Quantum free energy of a quartic oscillator at T = 1

With ħ and Boltzmann's constant 1, H = p²/2 + V on the whole line, and V = 4x⁴ + x². Bound F = −T ln Z, where Z = tr e^(−H/T).

Bounds are rounded outwards (lower ones down, upper ones up), and the gaps between them come from the printed numbers, unless stated otherwise.

Take a Gaussian state centred at 0 with variances 1/6 in x and 7/4 in p. By Wick, ⟨x⁴⟩ = 1/12 and ⟨x²⟩ = 1/6, so ⟨H⟩ = 7/8 + 1/3 + 1/6 = 11/8. The variances' product is (n + ½)² = 7/24, and that Bose occupation n gives the entropy S = (n + 1)ln(n + 1) − n ln n ≈ 0.1697. Any state has ⟨H⟩ − TS ≥ F (Gibbs–Bogoliubov), so F ≤ 1.2053.

Oscillator states |n⟩ of frequency 10/3 have ⟨H⟩ = (27/50)n² + (188/75)n + 94/75, whose lowest values are 1.253, 4.300, 8.427, 13.633, 19.920. By Peierls's inequality their Boltzmann factors sum to at most Z, so all those with n ≤ 39 together give F ≤ 1.2062.

From below, V = 3x² − 1/4 + P with P = 4(x² − 1/4)² ≥ 0. Dropping P lowers every level, and leaves a harmonic well with floor −1/4 and ω² = 6. The floor plus T ln(2 sinh(ω/2T)), about −0.25000 + 1.13445, gives F ≥ 0.8844.

Golden–Thompson, tr e^(A+B) ≤ tr e^A e^B, puts F above its classical value: Z ≤ √(T/2π) ∫e^(−V/T). The first factor is 0.39894, and interval arithmetic puts the integral at most 1.09943, so F ≥ 0.8241. Keeping ω²x²/2 with the kinetic energy, for ω = 3, Mehler's kernel gives Z ≤ √(ω/(2π sinh(ω/T))) ∫exp((κx² − V)/T) with κ = ω²/2 − Tω tanh(ω/2T) ≈ 1.785. The first factor is 0.21831, and with κ unrounded the integral is at most 1.4802, so F ≥ 1.1296.

Jensen's inequality for paths about their centroid (Feynman–Hibbs) smears V with variance 1/(12T) = 1/12 into 4x⁴ + 3x² + 1/6. The same formula then bounds Z from below, with an integral of at least 0.7352, so F ≤ 1.2266. Binding paths to their centroid with frequency ω = 10/3 (Feynman–Kleinert) cuts the variance to v = (T/ω²)(u coth u − 1) ≈ 0.071098, where u = ω/2T, and adds T ln(sinh u/u) − ω²v/2 ≈ 0.03138. The potential is then about 4x⁴ + 2.706x² + 0.1631. Unrounded, it gives an integral of at least 0.76027, so F ≤ 1.1931.

Another split, picked for its gap in a larger basis, is V = 9x² − 4 + P with P = 4(x² − 1)². Now keep P, and let Π project on the harmonic well's lowest states. The levels of ΠHΠ bound F from above. Replacing P by the smaller PΠ(ΠPΠ)⁻¹ΠP (Bazley–Fox) bounds it from below, and changes only finitely many harmonic levels, so the rest sum exactly. Gaps are relative to the estimated mean energy above V's minimum, Δ ≈ 1.38.
states | F ≥ | F ≤ | gap/Δ | time
2 | 1.157 | 1.298 | 10% | <0.01 s
4 | 1.1829 | 1.1879 | 0.36% | <0.01 s
6 | 1.18383 | 1.18446 | 0.046% | <0.01 s
8 | 1.183868 | 1.183955 | 0.0063% | <0.01 s
12 | 1.1838819 | 1.1838832 | 9.4×10⁻⁵% | <0.01 s
16 | 1.1838820 | 1.1838821 | 7.2×10⁻⁶% | <0.01 s
With 8 states the first levels lie in [1.2333, 1.2335], [4.2367, 4.2371], [8.066, 8.068], [12.40, 12.43], [17.14, 17.31]. With the first split, 12 states would leave an unrounded gap of 0.0033% of Δ.

These are the bounds on F over a range of temperatures, with each simple method's parameters chosen anew.
T | harmonic: F ≥ | classical: F ≥ | Mehler: F ≥ | 16 states | Gaussian: F ≤ | Peierls: F ≤ | Hibbs: F ≤ | Kleinert: F ≤
4 | −1.837 | −1.155 | −1.019 | [−0.982, −0.981] | −0.845 | −0.898 | −0.978 | −0.980
2 | 0.312 | 0.524 | 0.724 | [0.771, 0.772] | 0.824 | 0.810 | 0.783 | 0.776
1 | 0.884 | 0.824 | 1.129 | [1.183, 1.184] | 1.206 | 1.207 | 1.227 | 1.194
1/2 | 0.974 | 0.699 | 1.158 | [1.232, 1.233] | 1.249 | 1.250 | 1.447 | 1.246
1/4 | 0.980 | 0.497 | 1.129 | [1.233, 1.234] | 1.249 | 1.250 | 2.377 | 1.249